Sturmian bounds for Li₄H₄¹⁵⁺ as a piece of the simple cubic lattice

Nuclei 1–8, of charges 3, 3, 1, 1, 1, 1, 3, 3, are fixed at (0,1,0), (0,1,1), (1,0,0), (1,1,0), (1,1,1), (1,2,1), (2,1,0) and (2,1,1). An electron in ℝ³, at distances r₁, …, r₈ from them, has H = −½Δ − 3/r₁ − 3/r₂ − 1/r₃ − 1/r₄ − 1/r₅ − 1/r₆ − 3/r₇ − 3/r₈ in atomic units. We enclose its ground energy E.

Bounds are rounded outwards (lower ones down, upper ones up), and the ratios Mv/v up for E's lower bound and down for its upper one. Gaps and percentages of −E come from the printed bounds.

The point group C₂h makes the sites within {1,2,7,8}, {3,6} and {4,5} equivalent. The table gives the distances Rᵢⱼ, the potential of the other charges Zⱼ, and ⟨H⟩ (rounded up) in each nucleus's own 1s orbital. Distances, overlaps and matrices are shown rounded, but used unrounded.
site | to 1 | to 2 | to 3 | to 4 | to 5 | to 6 | to 7 | to 8 | Σ Zⱼ/Rᵢⱼ | 1s energy
1 | 0 | 1 | 1.41 | 1 | 1.41 | 1.73 | 2 | 2.24 | 8.83 | −13.2
3 | 1.41 | 1.73 | 0 | 1 | 1.41 | 2.24 | 1.41 | 1.73 | 9.86 | −9.07
4 | 1 | 1.41 | 1 | 0 | 1 | 1.41 | 1 | 1.41 | 12.9 | −10.5
Site 1 gives E ≤ −13.2, and merging all 16 units of charge gives E ≥ −128.

In the inner product of −½Δ + k²/2, k/rᵢ = Σₙ Pᵢₙ/n, where Pᵢₙ projects on the n² Sturmians of shell n about site i (hydrogen orbitals, all with exponent k). So H ≥ −k²/2 exactly when K = Σ ZᵢPᵢₙ/n is at most k (Birman–Schwinger). Past shell N, replacing 1/n by 1/(N+1) raises K and gives a lower bound on E, while replacing it by 0 gives an upper bound. As Σₙ Pᵢₙ = 1, either leaves a finite matrix.

For N = 1, K ≤ 8 + ½Σ ZᵢPᵢ₁, and that sum's nonzero eigenvalues are those of Mᵢⱼ = S(Rᵢⱼ)Zⱼ, with the overlap S(R) = (1+kR)e^(−kR). For a positive v, the top one lies between the least and greatest (Mv)ᵢ/vᵢ (Collatz–Wielandt). At k = 9.6, S(1) = 0.00072 and the rest are under 0.0005. With v = 1 the greatest ratio is 3.003. So K ≤ 8 + 3.003/2 ≤ 9.6, and E ≥ −46.08.
For the upper bound, K ≥ Σ ZᵢPᵢ₁. At k = 3.5, S(1) = 0.136, S(1.41) = 0.042, S(1.73) = 0.016, S(2) = 0.0073 and S(2.24) = 0.0035. Here are M, with its columns summed over equivalent sites, and a v:
M | 1,2,7,8 | 3,6 | 4,5 | v | Mv/v
1 | 3.440 | 0.059 | 0.178 | 5 | 3.511
3 | 0.352 | 1.004 | 0.178 | 0 | –
4 | 1.068 | 0.178 | 1.136 | 2 | 3.806
So K reaches 3.511 ≥ 3.5, and E ≤ −6.125.

More shells, with k tuned, give these bounds in interval arithmetic. Only functions invariant under C₂h are needed, as the ground state is positive.
N | functions | tail 16/(N+1) | lower | upper | gap/(−E) | time
1 | 3 | 8 | −45.2 | −6.1 | 268% | 30 ms
2 | 13 | 16/3 | −27.0 | −8.1 | 130% | 30 ms
3 | 34 | 4 | −20.0 | −10.3 | 67% | 30 ms
4 | 70 | 16/5 | −17.0 | −12.2 | 33% | 40 ms
6 | 203 | 16/7 | −15.2 | −13.9 | 8.9% | 0.1 s
8 | 444 | 16/9 | −14.81 | −14.39 | 2.9% | 0.3 s
12 | 1378 | 16/13 | −14.69 | −14.56 | 0.89% | 4.3 s
13 | 1729 | 8/7 | −14.676 | −14.577 | 0.68% | 7.0 s
From N = 8 to 13 the gap falls like N^−3.0. The upper bound passes site 1's −13.2 by N = 6. An uncertified Ritz calculation in 416 Gaussians gives −14.638.

A cut only misprices the weight beyond it. Here, uncertified, are the N = 13 trial state's weights ⟨Pᵢₙ⟩ in percent, the Gaussians' ⟨1/rᵢ⟩ = −∂E/∂Zᵢ, and the same derivative of the N = 2 lower bound.
site | n=1 | 2 | 3 | 4 | 5 | 6 | 7 | n>7 | ⟨1/rᵢ⟩ | at N=2
1 | 13.8 | 13.1 | 14.7 | 13.9 | 11.6 | 11.7 | 9.5 | 11.7 | 1.18 | 3.64
3 | 0.5 | 3.3 | 13.1 | 27.0 | 28.5 | 15.2 | 4.2 | 8.2 | 0.737 | 2.42
4 | 6.7 | 17.6 | 28.2 | 25.9 | 11.8 | 3.3 | 2.0 | 4.5 | 1.13 | 2.42
So ⟨−½Δ⟩ ≈ −14.64 + 12×1.18 + 2×0.737 + 2×1.13 ≈ 3.3. Cutting only some sites from 8 shells to 2 drops the lower bound from −14.81 to −21.82 for {1,2,7,8} (48% of −E), −15.81 for {3,6} (6.9%) and −15.43 for {4,5} (4.3%).

Taking one nucleus away, with the others fixed, releases its repulsion less the rise in E:
removed | N | new E | repulsion lost | net energy released
1 | 7 | [−13.07, −12.53] | [26.499, 26.500] | [24.35, 25.00]
3 | 9 | [−14.03, −13.74] | [9.861, 9.862] | [8.92, 9.32]
4 | 9 | [−13.73, −13.40] | [12.949, 12.950] | [11.67, 12.11]
Losing nucleus 1 provably releases most among these.